Weighted cluster bounds for the Hubbard model on a chain with four-rings and six sites per cell at n = 1

Spin-½ electrons move on an infinite one-dimensional lattice with sites A, B, C, D, E and F in each cell. Each cell's bonds, with the far end's cell offset in brackets, are of four types:
  α: A–B, D–F
  β: A–E, B–C, C–D, E–F
  γ: C–E
  δ: C–E(1)
Coordination numbers are 2 for A, B, D and F, and 4 for C and E.

  H = −Σ_bonds t T_ij + Σ_sites (U/2) q_i²,

with T_ij = Σ_σ (c†_iσ c_jσ + h.c.) and q_i = n_i − 1. Here t = 1 and U = 2. There is n = 1 electron per site, and e is the ground-state energy per site. How well do clusters of 2 to 8 sites, and stars, bound e from below?

Bounds are rounded outwards (lower ones down, upper ones up), and levels are rounded down unless marked “about”. Gaps and percentages come from the printed numbers.

Single bonds. Sharing each site's terms equally among its bonds writes H as a sum of two-site operators h.
  α, 2 per cell (1 = A, 2 = B): h = −T_12 + 0.5(q_1² + q_2²). With N = 0 to 4 electrons the lowest levels are 1, −0.5, 0.5 − 0.5√17 ≥ −1.5616, −0.5 and 1.
  β, 4 per cell (1 = A, 2 = E): h = −T_12 + 0.5 q_1² + 0.25 q_2². The levels are 0.75, 0.375 − 0.125√65 ≥ −0.6328, 0.375 − 0.125√265 ≥ −1.6599, 0.375 − 0.125√65 ≥ −0.6328 and 0.75.
  γ, 1 per cell (1 = C, 2 = E): h = −T_12 + 0.25(q_1² + q_2²). The levels are 0.5, −0.75, 0.25 − 0.25√65 ≥ −1.7656, −0.75 and 0.5.
  δ, 1 per cell (1 = C, 2 = E): the same h as γ.
The minima add, so e ≥ [2 × (−1.5616) + 4 × (−1.6599) − 1.7656 − 1.7656]/6 ≥ −2.2157.

Stars. Give each site its own terms and half of each of its bonds. Its neighbours then enter through a single orbital 2, with hopping ½√(Σt²).
  A, B, D and F: Σt² = 2 × 1², so h = −√0.5 T_12 + q_1², with lowest levels 1, 0.5 − 0.5√3 ≥ −0.3661, −1, 0.5 − 0.5√3 ≥ −0.3661 and 1 for N = 0 to 4.
  C and E: Σt² = 4 × 1², so h = −T_12 + q_1², with lowest levels 1, 0.5 − 0.5√5 ≥ −0.6181, 0.5 − 0.5√17 ≥ −1.5616, 0.5 − 0.5√5 ≥ −0.6181 and 1 for N = 0 to 4.
So e ≥ [4 × (−1.0000) + 2 × (−1.5616)]/6 = −1.1872.

Upper bounds come from trial states. Uncorrelated sites, filled at random so as to minimize just the on-site terms, have energy 0. A Hartree–Fock state (local spins up to 0.20, hardly any net spin) gives e ≤ −0.8744. Matrix-product states of bond dimension 16, 40 and 100 give e ≤ −0.8886, −0.9228 and −0.9302. A gap is the distance from a lower bound to −0.9302, relative to the energy 0.9302 gained over the uncorrelated sites.

Anderson's clusters. Averaging a ground state over the lattice's symmetries keeps its energy and gives equivalent terms equal means. The equivalent sites are A ~ B ~ D ~ F and C ~ E. So if a cluster operator h has the same total coefficient, for each type of term, as one cell of H, then 6e = ⟨h⟩, which is at least the lowest level λ of h over all sectors of particle number and Sᶻ. Particle–hole symmetry makes a chemical potential unnecessary. A cluster's means refer to the lowest state of h, or to a mixture if there are several. Several clusters (I, II, …) may share h, and then their λ add. In equal sharing, each of them counts once for every symmetric copy that it has per cell. The table gives the lower bound on e when each total is shared equally, and when the shares are optimized. Sites are named by position, so B1 is site B of cell 1.
row | sites | shape | bonds | largest sector | equal weights | optimized | gap | seconds
(a) | A0 B0 C0; C0 E0 E1 | path; path | 1α 1β; 1γ 1δ | 9 | −1.6262 | −1.5218 | 64% | <0.1
(b) | A0 B0 C0 E0; B0 C0 D0 E1 | 4-ring; star | 1α 2β 1γ; 2β 1δ | 36 | −1.2278 | −1.0650 | 14% | 0.1
(c) | A0 B0 C0 E0; A0 B0 C0 E1 | 4-ring; path | 1α 2β 1γ; 1α 1β 1δ | 36 | −1.2912 | −1.1208 | 20% | 0.1
(d) | A0 B0 C0 E0 E1 | 4-ring, one dangling site | 1α 2β 1γ 1δ | 100 | −1.1219 | −1.0894 | 17% | 0.1
(e) | A0 B0 C0 D0 E0 E1 | 4-ring, two dangling sites | 1α 3β 1γ 1δ | 400 | −1.0996 | −0.9963 | 7.1% | 0.5
(f) | A0 B0 C0 D0 E0 F0 E1 | two 4-rings, one dangling site | 2α 4β 1γ 1δ | 1225 | −1.0258 | −0.9919 | 6.6% | 0.5
(g) | A0 B0 C0 D0 E0 F0 A1 E1 | two 4-rings, two dangling sites | 2α 5β 1γ 1δ | 4900 | −1.0459 | −0.9859 | 6.0% | 8
(h) | C0 A1 B1 C1 D1 E1 F1 E2 | two 4-rings, two dangling sites | 2α 4β 1γ 2δ | 4900 | −1.0020 | −0.9848 | 5.9% | 3
With equal weights (g) loses to some smaller cluster. Optimized, (e) with 6 sites beats every equal-weight row.

Number the sites as listed, from 1. Row (a) has bonds α 12, β 23 in I and γ 12, δ 13 in II. Its optimized weights round to
  h on I = −2 T_12 − 4 T_23 − 0.04 q_1² + 4.04 q_2² + 0.76 q_3².
  h on II = −T_12 − T_13 + 1.24 q_1².
With 0, 1, 2, … electrons the lowest levels are about 4.76, −2.36, −6.854, −6.856, −6.854, −2.36, 4.76 on I; 1.24, −0.92, −2.276, −2.276, −2.276, −0.92, 1.24 on II. The proved minima give e ≥ [−6.8558 − 2.2756]/6 = −1.5219. A separate certificate, not shown, has less rounded coefficients, and its own minima over all particle numbers give −1.5218.

Row (b) has bonds α 12, β 14 23, γ 34 in I and β 12 23, δ 24 in II. Its optimized weights round to
  h on I = −2 T_12 − 2.96(T_14 + T_23)/2 − T_34 + 4(q_1² + q_2²)/2 − 0.27(q_3² + q_4²)/2.
  h on II = −1.04(T_12 + T_23)/2 − T_24 + 1.94 q_2² + 0.33 q_4².
The levels are about 3.73, −0.86, −4.40, −4.63, −4.805, −4.63, −4.40, −0.86, 3.73 on I; 2.27, −0.32, −1.549, −1.585, −1.585, −1.585, −1.549, −0.32, 2.27 on II. The proved minima give e ≥ [−4.8047 − 1.5854]/6 ≥ −1.0651. Keeping more decimals of the minima gives −1.0650.

Row (e) has bonds α 12, β 15 23 34, γ 35, δ 36. Its optimized weights round to
  h = −2 T_12 − 1.15 T_15 − 2.09 T_23 − 0.76 T_34 − T_35 − T_36 + 1.96 q_1² + 2.05 q_2² − 0.01 q_4² + 2.13 q_3² − 0.18 q_5² + 0.05 q_6².
The levels are about 6.00, 0.75, −3.58, −5.15, −5.974, −5.977, −5.977, −5.977, −5.974, −5.15, −3.58, 0.75, 6.00. The proved minimum gives e ≥ −5.9774/6 ≥ −0.9963.

Row (h) has bonds α 23 57, β 26 34 45 67, γ 46, δ 16 48. In its certificate, h is the sum over rows of the coefficient times the average of the operators.
operators | equal share | mean at equal shares (uncertified) | optimized coefficient, rounded
q_i² on C and E, total 2:
  q_1², q_8² | 1/2 | 0.22 | 0.03
  q_4², q_6² | 1/2 | 0.41 | 1.97
The terms that leave no choice add −2(T_23 + T_57)/2 − 4(T_26 + T_34 + T_45 + T_67)/4 − T_46 − (T_16 + T_48)/2 + 4(q_2² + q_3² + q_5² + q_7²)/4.
The levels are about 6.00, 2.56, −0.61, −2.42, −3.86, −4.80, −5.57, −5.75, −5.908, −5.75, −5.57, −4.80, −3.86, −2.42, −0.61, 2.56, 6.00. The proved minimum gives e ≥ −5.9084/6 ≥ −0.9848. Equal weights let ⟨q_4²⟩ exceed ⟨q_1²⟩ by 0.19, and the optimum brings both to about 0.39.

Reweighting (h) gains 0.0172, or 24% of its gap at equal weights.

The gap 0.0546 of (h) splits among the terms of H by the difference of their uncertified means:
term | coefficient per site | mean in the bound | in the best trial state | part of the gap
T_ij on α bonds | −1/3 | 1.2966 | 1.2659 | 0.0102
T_ij on β bonds | −2/3 | 0.9625 | 0.9621 | 0.0003
T_ij on γ bonds | −1/6 | 0.3498 | 0.2926 | 0.0095
T_ij on δ bonds | −1/6 | 1.3086 | 1.0269 | 0.0470
q_i² on A, B, D and F | 2/3 | 0.3524 | 0.3396 | −0.0085
q_i² on C and E | 1/3 | 0.3918 | 0.3800 | −0.0039

Result: −0.9848 ≤ e ≤ −0.9302, a gap of 5.9%. The lower bound comes from row (h), as worked above. The best mean-field energy found, −0.8744, is too high by 0.0558 to 0.1104.